A spin glass with unequal bonds on the diamond lattice, repeating every 24 sites

The infinite diamond lattice has sites (0,0,0), (1,1,1), repeated with periods (2,2,0), (2,0,2) and (0,2,2), with metric R² = x² + y² + z². Spins σ = ±1 have H = −Σ J σσ′, with bonds on the pairs at R² = 3. The couplings have periods (6,6,0), (4,0,4) and (0,4,4). A cell's sites are a (0,0,0), b (2,2,0), c (4,4,0), d (1,1,1), e (3,3,1), f (5,5,1), g (2,0,2), h (0,2,2), i (4,2,2), j (2,4,2), k (6,4,2), l (4,6,2), m (3,1,3), n (1,3,3), o (5,3,3), p (3,5,3), q (7,5,3), r (5,7,3), s (2,2,4), t (4,4,4), u (6,6,4), v (3,3,5), w (5,5,5), x (7,7,5). Two letters name a bond, which may cross into the next cell. Unless listed, J = 1.

Sample 1: J = −1 on af, cq, cr, dg, dh, gm, gv, hr, hv, im, iw, jw, lx, qu, tw; J = −2 on ce, gq, ms; J = 2 on fl, pt, uw; J = −3 on ad, io, ko; J = 3 on am, be, fk, jp, lp.
Sample 2: J = −1 on am, cr, kq, kx; J = 2 on af, an, ej, gq, hn, jn, lp, pt, tv, tw; J = −3 on be, lx; J = 3 on ce, gm, hv, lr, sv.
Sample 3: J = −1 on af, bd, bp, dh, io, kq, kx, lr, lx, ms, ru, sx; J = −2 on be, hr, lp, ux; J = 2 on ei, ej, fl, jp, pt; J = −3 on ad, ot, sv; J = 3 on bo, jw.
Sample 4: J = −1 on dh, kx, tw, uw; J = −2 on hv, lp, lx, ux; J = 2 on af, be, bo, bp, hn, io, iw, jw, ns, sv; J = −3 on dg; J = 3 on ad, am, an, cq, gm, ko, lr, tv.

Bound each sample's ground-state energy per cell, E₀, over all configurations of the infinite lattice.

Per cell, E = −S + 2W, where S is the sum of the strengths |J|, and W is that sum over the broken (positive) terms. A loop with a negative product of J is frustrated: it must break a bond. If such loops are weighted so that those through each term add to at most its strength, their total weight is at most W. Those tried here repeat no letter, and loops must close in the infinite lattice.

Sample 1 has S = 70. Its shortest candidates have 6 terms (adboim, adbpjn, adgvsn, afcrhn, afkxsn, aflxsm, amgvhn, amiwjn, bdgmie, bdhnje, becqko, boiwjp, ceiokf, ceiwur, cejplf, cfkxur, cflxuq, cqkxlr, dgqurh, eiotpj, fkotpl, fkqurl, gmiwtv, hnjwtv, hnsxur, hrlxsv, imsvto, iokxuw, kotwuq, lptwur), and the best weights give W ≥ 8. Breaking cf, ot in every cell and an, bd, bo, dg, hn, iw, kq, lx, ru, sx, tw, ux in 1/2 of the cells would pay for these, but gives beimgvtp no break. Allowing up to 8, 10, 12 terms (66, 312, 900 candidates) gives 42/5, 17/2, 17/2.
The certificate puts weight 1 on becqko, iokxuw; 3/4 on aflxsm, lptwur; 1/2 on adgvsn, bdhnje, cejplf, ceiokf, fkotpl; 1/4 on adbpjn, amgvhn, bdgmie, dgqurh, hnjwtv, hrlxsv, imsvto, adhvtoim, beimgvtp, aflpjwuqgm. So E₀ ≥ −70 + 2·(17/2) = −53.
Setting σ = −1 only on a, c, g, h, m, n, o, u, w breaks bo, cf, gm, jn, lx, ns, ot, ru, ux, so W = 9 and E₀ ≤ −52. The bounds differ by 5.6% of the cost 2W, because ns, of strength 1, carries only weight 1/2. Other loops, and larger cells of spins (except copies of one cell with alternating signs), were not tried.

Sample 2 has S = 72. Its shortest candidates have 6 terms (adboim, adgqkf, adhvsm, afcqgm, afcrhn, afkxsn, amgvhn, amiwjn, bdgmie, bdhnje, beiwtp, bejwto, ceiwur, cflxuq, cqgvhr, fkqurl, hrlxsv, iokxuw, jplxuw, kotwuq), and the best weights give W ≥ 7. Breaking am, dh, ei, fk, hr, ot, ux in every cell would pay for these, but gives bdgmsnje no break. Allowing up to 8, 10 terms (56, 314 candidates) gives 23/3, 8.
The certificate puts weight 1 on beiwtp, jplxuw, bejnhvto; 1/2 on adgqkf, amgvhn, afcqgm, bdhnje, cqgvhr, fkqurl, hrlxsv, adhvsxlf, bdgmsnje, afcruqgmsn. So E₀ ≥ −72 + 2·8 = −56.
Setting σ = +1 only on x breaks am, be, cr, kq, sx, ux, so W = 8 and E₀ = −56. The shortest loops proved 88% of W. A ground state can break terms with spare strength only at zero density, and here these are an, ce, gm, im, io, ko, kx, lp, lr, lx, pt, sv, tv, tw.

Sample 3 has S = 67. Its shortest candidates have 6 terms (adboim, adbpjn, adgqkf, adhrlf, afcqgm, afkxsn, bdhnje, bdhvto, ceiokf, ceiwur, cejplf, cfkxur, cqgvhr, dgqurh, eimsnj, fkqurl, gmsxuq, hrlxsv, iokxuw, jnsvtp, jplxuw, lptwur), and the best weights give W ≥ 6. Breaking bd, cf, gq, lr, ns, uw in every cell would pay for these, but gives adgvsxkf no break. Allowing up to 8 terms (58 candidates) gives 7.
The certificate puts weight 1 on cejplf, jplxuw; 1/2 on adhrlf, adboim, bdhvto, eimsnj, fkqurl, gmsxuq, amgqcrhn, afkxurhn, cqkxsvhr, eiotvsnj. So E₀ ≥ −67 + 2·7 = −53.
Setting σ = +1 only on a, b, f, h, k, l, n, o, s, u breaks af, am, cf, hv, jn, qu, uw, so W = 7 and E₀ = −53. The shortest loops proved 86% of W. Strength is spare on ad, be, bo, bp, dg, ei, gv, iw, jw, ko, ot, pt, sv, tw.

Sample 4 has S = 80. Its shortest candidates have 6 terms (adgqkf, adgvsn, adhrlf, afkxsn, aflxsm, amgvhn, bdgmie, bdgvtp, bdhnje, becrlp, beiwtp, bejwto, bokxlp, ceiwur, cejplf, cejwuq, cqgvhr, fkotpl, gmiwtv, gmsxuq, gqkxsv, hnsxur, iokxuw, lptwur), and the best weights give W ≥ 15/2. Breaking fl, gq, gv, kx, ru in every cell and be, ce, ei, ej in 1/2 of the cells would pay for these, but gives afcquxsm no break. Allowing up to 8 terms (60 candidates) gives 8.
The certificate puts weight 1 on adhrlf, amgvhn, bokxlp, bdgmie; 1/2 on adgqkf, becrlp, gmsxuq, lptwur, afcquxsm, bejnhvto, cfkoiwur, cejwtokq. So E₀ ≥ −80 + 2·8 = −64.
Setting σ = +1 only on a, b, d, l, q, r, w, x, and reversing all spins with each step of (6,6,0), (4,0,4) or (0,4,4), breaks be, fl, gv, kq, kx, qu, ru, so W = 8 and E₀ = −64. The shortest loops proved 94% of W. Strength is spare on ad, am, an, bo, bp, cq, dg, gm, hn, hv, io, iw, jn, jp, jw, ko, lr, lx, ns, pt, sv, tv, ux.

All this took 4 s.